Raising a 2-RDM bound without knowing the answer: 8 electrons in 7 orbitals of malonaldehyde enol with its C2–C3 bond stretched to 3.10 Å

Malonaldehyde enol (C₃H₄O₂, SMILES O=C/C=C\O, with its heavy atoms numbered from the left), with its C2–C3 bond stretched from 1.45 to 3.10 Å. Bond lengths in Å: O1–C2 1.21; C2–H6 1.11. We keep 8 electrons in 7 localized RHF/6-31G* orbitals, and freeze the other 30. Filled in the mean field: 1 = sp(O1), 2 = σ(C2–H6), 3 = π(O1–C2), 4 = σ(C3–C2–H6). Empty: 5 = σ*(O1–C2–C3), 6 = π*(O1–C2), 7 = σ*(C2–H6).

H = Σ h_pq E_pq + ½ Σ (pq|rs)(E_pq E_rs − δ_qr E_ps), where E_pq = a_p†a_q + b_p†b_q, and a and b annihilate up and down electrons. Our bounds are for this finite model, defined by these rounded integrals, with h_pq = h_qp, (pq|rs) = (qp|rs) = (rs|pq) and all others zero. Repulsion integrals under 12 were replaced by their mean field. All energies are in millihartree.
h11 = −3871, h22 = −3252, h33 = −3551, h44 = −2448, h55 = −2394, h66 = −3148, h77 = −2415, h12 = 22, h14 = 18, h15 = 69, h17 = −19, h24 = 289, h25 = 174, h27 = −322, h36 = −179, h45 = 564, h47 = 92, h57 = −156
(11|11) = 888, (11|22) = 256, (11|33) = 603, (11|44) = 219, (11|55) = 296, (11|66) = 469, (11|77) = 272, (22|22) = 597, (22|33) = 346, (22|44) = 392, (22|55) = 350, (22|66) = 461, (22|77) = 561, (33|33) = 610, (33|44) = 275, (33|55) = 323, (33|66) = 522, (33|77) = 348, (44|44) = 366, (44|55) = 364, (44|66) = 330, (44|77) = 376, (55|55) = 423, (55|66) = 358, (55|77) = 312, (66|66) = 560, (66|77) = 436, (77|77) = 623
(13|13) = 68, (15|15) = 22, (16|16) = 46, (23|23) = 15, (24|24) = 92, (25|25) = 45, (26|26) = 55, (27|27) = 107, (36|36) = 149, (45|45) = 132, (47|47) = 63, (56|56) = 17, (57|57) = 24, (67|67) = 24
(11|15) = −39, (11|17) = 19, (11|24) = −17, (11|25) = −18, (11|27) = 29, (11|36) = 202, (11|45) = −65, (11|47) = −21, (11|57) = 56, (22|24) = −85, (22|25) = −39, (22|27) = 75, (22|36) = −99, (22|45) = −126, (22|47) = 14, (22|57) = 14, (33|15) = −15, (33|24) = −24, (33|25) = −31, (33|27) = 56, (33|36) = 106, (33|45) = −95, (33|47) = −31, (33|57) = 56, (44|27) = 20, (44|36) = −53, (44|45) = −19, (55|24) = 41, (55|25) = −21, (55|27) = 46, (55|36) = −24, (55|47) = −46, (66|24) = −29, (66|25) = −52, (66|27) = 95, (66|36) = −14, (66|45) = −126, (66|47) = −36, (66|57) = 49, (77|24) = −128, (77|27) = 14, (77|36) = −78, (77|45) = −127, (77|47) = 53, (77|57) = 18
(13|16) = 54, (15|36) = −13, (16|26) = −12, (23|26) = −28, (23|67) = −15, (24|25) = −28, (24|27) = 16, (24|45) = 38, (24|47) = −37, (25|27) = −24, (25|36) = 16, (25|45) = 47, (26|37) = −15, (26|56) = −16, (26|67) = 30, (27|36) = −32, (27|45) = −32, (27|47) = −61, (27|57) = 21, (36|45) = 30, (37|67) = −12, (45|57) = −34, (47|57) = −21

We want a good lower bound on the energy E of the lowest singlet, and will compare with a trial state only at the end. The variational 2-RDM (two-electron reduced density matrix) lower bound, or bootstrap, is a semidefinite program. Its unknowns are the one- and two-body moments (expectation values), and it minimizes ⟨H⟩ under conditions that the true state meets. The moments that it finds, the minimizer, need not be those of any state. They can be taken real, and averaged over spin rotations and the changes of orbitals' signs that leave H unchanged. We start with the sum rules ⟨N⟩ = 8, ⟨E_pq N⟩ = 8⟨E_pq⟩ and ⟨S²⟩ = 0, and with ⟨O†O⟩ ≥ 0 for every O that removes two electrons (the P condition), adds two (Q) or moves one (G). At each step we try further conditions, going on to larger ones, up to a limit, if none gains much. We shortlist them by their results, and from that list keep the cheapest that gains at least nine tenths as much as the best.

For orbital 1, say, n1 = E11, m1 = 2 − n1, S1 is its spin, and s1 projects on single occupation. Numbers are computed in floating point unless they are called proved. Proved bounds are rounded outwards. Unproved energies and gains can be off by 1 in their last digit, as we round them so that they add up. Working uses the printed numbers, an expectation value given without working uses the unrounded moments, and a 0 may be a small number rounded.

Step 1. P, Q and G give −15883.017. We show a few of the moments, rounded, in units of 10⁻⁴.
moment | meaning | minimizer
n5 | electrons in σ*(O1–C2–C3) | 2124
m4 | holes in σ(C3–C2–H6) | 1910
n6 | electrons in π*(O1–C2) | 904
m4n5 | holes in σ(C3–C2–H6) times electrons in σ*(O1–C2–C3) | 3606
m3n6 | holes in π(O1–C2) times electrons in π*(O1–C2) | 1598
n5n6 | electrons in σ*(O1–C2–C3) times electrons in π*(O1–C2) | 1155
S2·S4 | spin correlation of σ(C2–H6) and σ(C3–C2–H6) | −153
S3·S6 | spin correlation of π(O1–C2) and π*(O1–C2) | −78
S2·S3 | spin correlation of σ(C2–H6) and π(O1–C2) | −53
E54² | a pair from σ(C3–C2–H6) to σ*(O1–C2–C3) | −5193
E63² | a pair from π(O1–C2) to π*(O1–C2) | −3558
E52E54 | electrons from σ(C2–H6) to σ*(O1–C2–C3) and from σ(C3–C2–H6) to σ*(O1–C2–C3) | −1893

Erdahl's T2 condition is ⟨O†O + OO†⟩ ≥ 0 for any sum O of products of a creator followed by two annihilators. The three-body terms cancel. The negative eigenvalues of the whole T2 matrix, over spin orbitals, add up to −17146 in those units, with most weight on products of the orbitals 5†46 (4%), 4†35 (3%), 3†27 (3%) and 6†36 (3%).

To find the numbered tests, we scan thousands of simple inequalities at the minimizer, and pick a few that it breaks, favouring short ones with a large estimated gain.

(1) The spin of π(O1–C2) can couple to π*(O1–C2) only while that holds one electron, and S3·S6 is −¾ in a singlet and ¼ in a triplet. So S3·S6 ≥ −¾ s6.
⟨¾ s6 + S3·S6⟩ = ¾(86) + (−78) = −13.5, which is impossible.

(2) W = S3·S6 − S2·S6 vanishes unless π*(O1–C2) has an unpaired electron. If only orbital 3 has one too, W ≥ −¾, and if only 2 has, W ≥ −¼. If both have, W is 0 in the quartet and ±½√3 in the doublets. So, rounding down, W ≥ −⅞ s6.
⟨⅞ s6 + S3·S6 − S2·S6⟩ = ⅞(86) + (−78) − 29 ≈ −32, which is impossible.

Braces limit O to some orbitals. Three sets in braces give the orbitals for each of O's three factors. Doublet or quartet limits O to that spin. We can ask that a few orbitals have a positive reduced density matrix, with only the electron numbers and spins that the other orbitals can complete. Its higher moments are new unknowns, shared with any other condition on those orbitals. A triangle inequality says that the probabilities of an occupation pattern on three spin orbitals and of its opposite have a nonnegative sum.
A condition's cost is its number of Lagrange multipliers: one for an equation or inequality, and r(r + 1)/2 for each spin block with r rows, which makes 3724 for P, Q and G. Its least eigenvalue is that of its matrix at the current minimizer, in the moments' units, with a row for each distinct product of operators. Its gain is the rise in the bound when we add it and solve again. A density matrix has a row for each allowed state. Higher moments are chosen to make the least eigenvalue as large as possible, even where kept conditions share them.
To search for good orbitals for a type of condition, we estimate the gains of many choices, solve with up to three of the most promising, and list the best. Other candidates may just take the orbitals of a numbered test. In all we solve with 16 conditions, and list 8.
condition | cost | least eigenvalue | gain
(1) alone | 1 | – | 0.062
(2) alone | 1 | – | 0.123
density matrix of {2,3,6} | 105 | −6.5 | 1.303
quartet T2 on {2,3,4,6} | 300 | −56 | 1.233
density matrices of {2,3,6}, {2,4,6} and {2,6,7} | 315 | −6.5 | 1.652
all triangle inequalities | 728 | −21 | 0.142
T2 on {2,4,5,6,7}†{2,3}{3,6} | 750 | −63 | 1.498
quartet T2 on {2,3,4,6}†{2,4,5,6}{3,4,5,6} | 820 | −76 | 2.376
We keep quartet T2 on {2,3,4,6}†{2,4,5,6}{3,4,5,6}, and the bound rises to −15880.641.

Step 2. From here on we mostly pick moments that have changed a lot, or that a test below depends on.
moment | meaning | last minimizer | minimizer
m2m3 | holes in σ(C2–H6) times holes in π(O1–C2) | 454 | 269
m2n6 | holes in σ(C2–H6) times electrons in π*(O1–C2) | 599 | 413
S2·S3 | spin correlation of σ(C2–H6) and π(O1–C2) | −53 | −18
E62E76 | electrons from σ(C2–H6) to π*(O1–C2) and from π*(O1–C2) to σ*(C2–H6) | −50 | −83
E63E45 | electrons from π(O1–C2) to π*(O1–C2) and from σ*(O1–C2–C3) to σ(C3–C2–H6) | 510 | 404

T1 is like T2, but for products of three annihilators. The negative eigenvalues of T1 add up to −2264, led by 267 (8%), 457 (7%), 236 (6%) and 355 (6%). Those of T2 add up to −11418, led by 5†46 (4%), 4†35 (4%), 6†36 (3%) and 3†27 (3%).

(3) This tests the amplitude for moving an electron from σ(C2–H6) to σ*(C2–H6) with the T2 operators u = E26a3, v = E76a3 and w = E62a3, writing (u,v) for ⟨u†v + vu†⟩.
(u,u) = ⟨m3 − ½ m2m3 + ½ m2n6 − ½ m3n6 − 2 S2·S6⟩ = 813 − ½(269) + ½(413) − ½(1485) − 2(12) = 118.5
(v,v) = ⟨n6 − ½ m3n6 + ½ m3n7 − ½ n6n7 − 2 S6·S7⟩ = 867 − ½(1485) + ½(155) − ½(231) − 2(−20) = 126.5
(w,w) = ⟨2 − m2 − m3 − n6 + ½ m2m3 + ½ m2n6 + ½ m3n6 − 2 S2·S6⟩ = 20000 − 523 − 813 − 867 + ½(269) + ½(413) + ½(1485) − 2(12) = 18856.5
(u,v) = ⟨½ E72m3 + E62E76⟩ = ½(−53) + (−83) = −109.5
(u,w) = ⟨E62²⟩ = −1084
(v,w) = ⟨E62E67⟩ = −13
For O = 17u + 12v + w, (O,O) = 289(118.5) + 144(126.5) + 18856.5 + 408(−109.5) + 34(−1084) + 24(−13) = −10525, which is impossible.

We solve with 13 conditions, and list 8.
condition | cost | least eigenvalue | gain
(3) alone | 1 | – | 0.044
T2 on {7}†{3,6}{2,4,5,7} | 172 | −35 | 0.504
quartet T2 on {2,3,6,7} | 300 | −29 | 0.581
quartet T2 on {2,4,5,7} | 300 | −31 | 0.684
density matrices of all pairs | 315 | −0.49 | 0.007
density matrices of {2,3,6}, {2,4,6} and {2,6,7} | 315 | −2.4 | 0.489
quartet T1 | 630 | −24 | 0.576
T1 on {2,3,4,6,7} | 875 | −57 | 1.746
We keep T1 on {2,3,4,6,7}, and the bound rises to −15878.895.

Step 3.
moment | meaning | last minimizer | minimizer
m2n6 | holes in σ(C2–H6) times electrons in π*(O1–C2) | 413 | 322
m3n5 | holes in π(O1–C2) times electrons in σ*(O1–C2–C3) | 908 | 809
n5n6 | electrons in σ*(O1–C2–C3) times electrons in π*(O1–C2) | 982 | 877
E54 | an electron from σ(C3–C2–H6) to σ*(O1–C2–C3) | 126 | 84
E75 | an electron from σ*(O1–C2–C3) to σ*(C2–H6) | −380 | −400

The negative eigenvalues of T1 add up to −1767, led by 237 (13%), 456 (12%), 355 (5%) and 345 (5%). Those of T2 add up to −9429, led by 5†46 (4%), 6†37 (4%), 4†35 (4%) and 6†27 (3%).

T2′ extends T2 by letting each of its two squares add its own single annihilators, on any of the same orbitals, to O.
We solve with 18 conditions, and list 9.
condition | cost | least eigenvalue | gain
T2 on {7}†{3,6}{2,5,7} | 99 | −46 | 0.471
density matrix of {3,5,7} | 105 | −6.6 | 0.401
quartet T1 on {2,3,4,5,6,7} | 210 | −28 | 0.385
quartet T2 on {2,4,5,7}†{3,6,7}{5,6,7} | 300 | −70 | 0.424
density matrices of {2,5,7}, {3,5,7}, {4,5,7} and {5,6,7} | 420 | −6.6 | 0.545
quartet T1 | 630 | −29 | 0.482
density matrices of {2,4,5,7} and {3,5,6,7} | 1804 | −3.9 | 2.551
T1 on {2,3,4,5,6,7} | 2695 | −96 | 3.464
T2′ on {2,3,4,5,6,7}†{3,6}{5,6,7} | 3546 | −151 | 1.135
We keep T1 on {2,3,4,5,6,7}, and the bound rises to −15875.431.

Step 4.
moment | meaning | last minimizer | minimizer
m3n5 | holes in π(O1–C2) times electrons in σ*(O1–C2–C3) | 809 | 440
m4n6 | holes in σ(C3–C2–H6) times electrons in π*(O1–C2) | 825 | 461
n5n6 | electrons in σ*(O1–C2–C3) times electrons in π*(O1–C2) | 877 | 500
E42² | a pair from σ(C2–H6) to σ(C3–C2–H6) | 392 | 354
E63E45 | electrons from π(O1–C2) to π*(O1–C2) and from σ*(O1–C2–C3) to σ(C3–C2–H6) | 403 | 342

The negative eigenvalues of T1 add up to −251, led by 366 (12%), 145 (9%), 336 (8%) and 457 (7%). Those of T2 add up to −2186, led by 5†45 (4%), 6†36 (3%), 2†36 (2%) and 4†15 (2%).

We solve with 11 conditions, and list 8.
condition | cost | least eigenvalue | gain
density matrices of all pairs | 315 | −0.69 | 0.004
density matrices of {1,2,3,6} and {2,3,6,7} | 1804 | −0.35 | 0.452
T1 on {1,2,3,4,5,6} | 2695 | −15 | 0.428
quartet T2 on {1,2,3,5}†{1,3,4,5,6,7}{2,3,4,5,6,7} | 3570 | −10 | 0.396
all of T1 | 6958 | −16 | 0.937
T2′ on {2,4,5,6,7} | 10455 | −35 | 0.622
T2 on {1,2,3,4,5,6}†{2,3,5,6}{1,2,3,5,6} | 12270 | −13 | 0.300
T2′ on {1,2,3,4,5,6} | 30201 | −60 | 1.472
We keep T2′ on {1,2,3,4,5,6}, and the bound rises to −15873.959.

Step 5.
moment | meaning | last minimizer | minimizer
m3m4 | holes in π(O1–C2) times holes in σ(C3–C2–H6) | 397 | 233
m4n6 | holes in σ(C3–C2–H6) times electrons in π*(O1–C2) | 461 | 294
n5n6 | electrons in σ*(O1–C2–C3) times electrons in π*(O1–C2) | 500 | 308
E75 | an electron from σ*(O1–C2–C3) to σ*(C2–H6) | −379 | −390
E63E54 | electrons from π(O1–C2) to π*(O1–C2) and from σ(C3–C2–H6) to σ*(O1–C2–C3) | −613 | −670

The negative eigenvalues of T1 add up to −85, led by 366 (10%), 127 (9%), 147 (9%) and 157 (8%). Those of T2 add up to −764, led by 5†45 (4%), 2†27 (4%), 7†27 (3%) and 2†17 (3%).

We solve with 4 conditions, and list 3.
condition | cost | least eigenvalue | gain
quartet T1 | 630 | −3.2 | 0.008
density matrix of {2,4,5,7} | 902 | −0.21 | 0.288
quartet T2 | 10878 | −8.8 | 0.440
We keep quartet T2, and the bound rises to −15873.519.

We stop here, as the conditions' gains have become small next to their total so far.

How much is still missing? The bound has risen by 9.498, while the sum of T2's negative eigenvalues, in units of 10⁻⁴, has gone from −17146 to −211. But that sum can't see what T2 itself misses, so a small one doesn't mean a small gap. To know, we need an upper bound.
A configuration lists the number of electrons in each orbital. The upper bound comes from a trial state, here the lowest singlet eigenvector, at −15871.695. Its main configurations, with their weights rounded down, are 2222000 85.0%, 2220200 6.7%, 2202020 2.6%, 2121200 2.0%, 2212010 0.47%, 2220101 0.36%. So the gap was 11.322 and is now 1.824, with 84% of it closed.

These five additions cost 45469. Leaving out each addition in turn would lose 0.000, 0.000, 0.473, 0.517 and 0.440. So T1 on {2,3,4,6,7}, for one, could now be dropped. For comparison, P, Q and G would leave 2.826 with all of T1 at a cost of 6958, or 0.264 with all of T2′ at a cost of 74781.

For the conditions that we kept, the Lagrange multipliers write H as a constant plus terms with nonnegative expectation values (a sum-of-squares certificate, too long to print). Rounding them and the trial state, checking in exact arithmetic and rounding the result outwards proves −15873.519 ≤ E ≤ −15871.695.
Evaluating the certificate in the trial state shows where the remaining gap is, rounded so as to add up: 0.022 in P, 0.154 in Q, 0.364 in G, 0.348 in T1 on {2,3,4,5,6,7}, 0.515 in T2′ on {1,2,3,4,5,6} and 0.421 in quartet T2. The other conditions have under 0.001 each.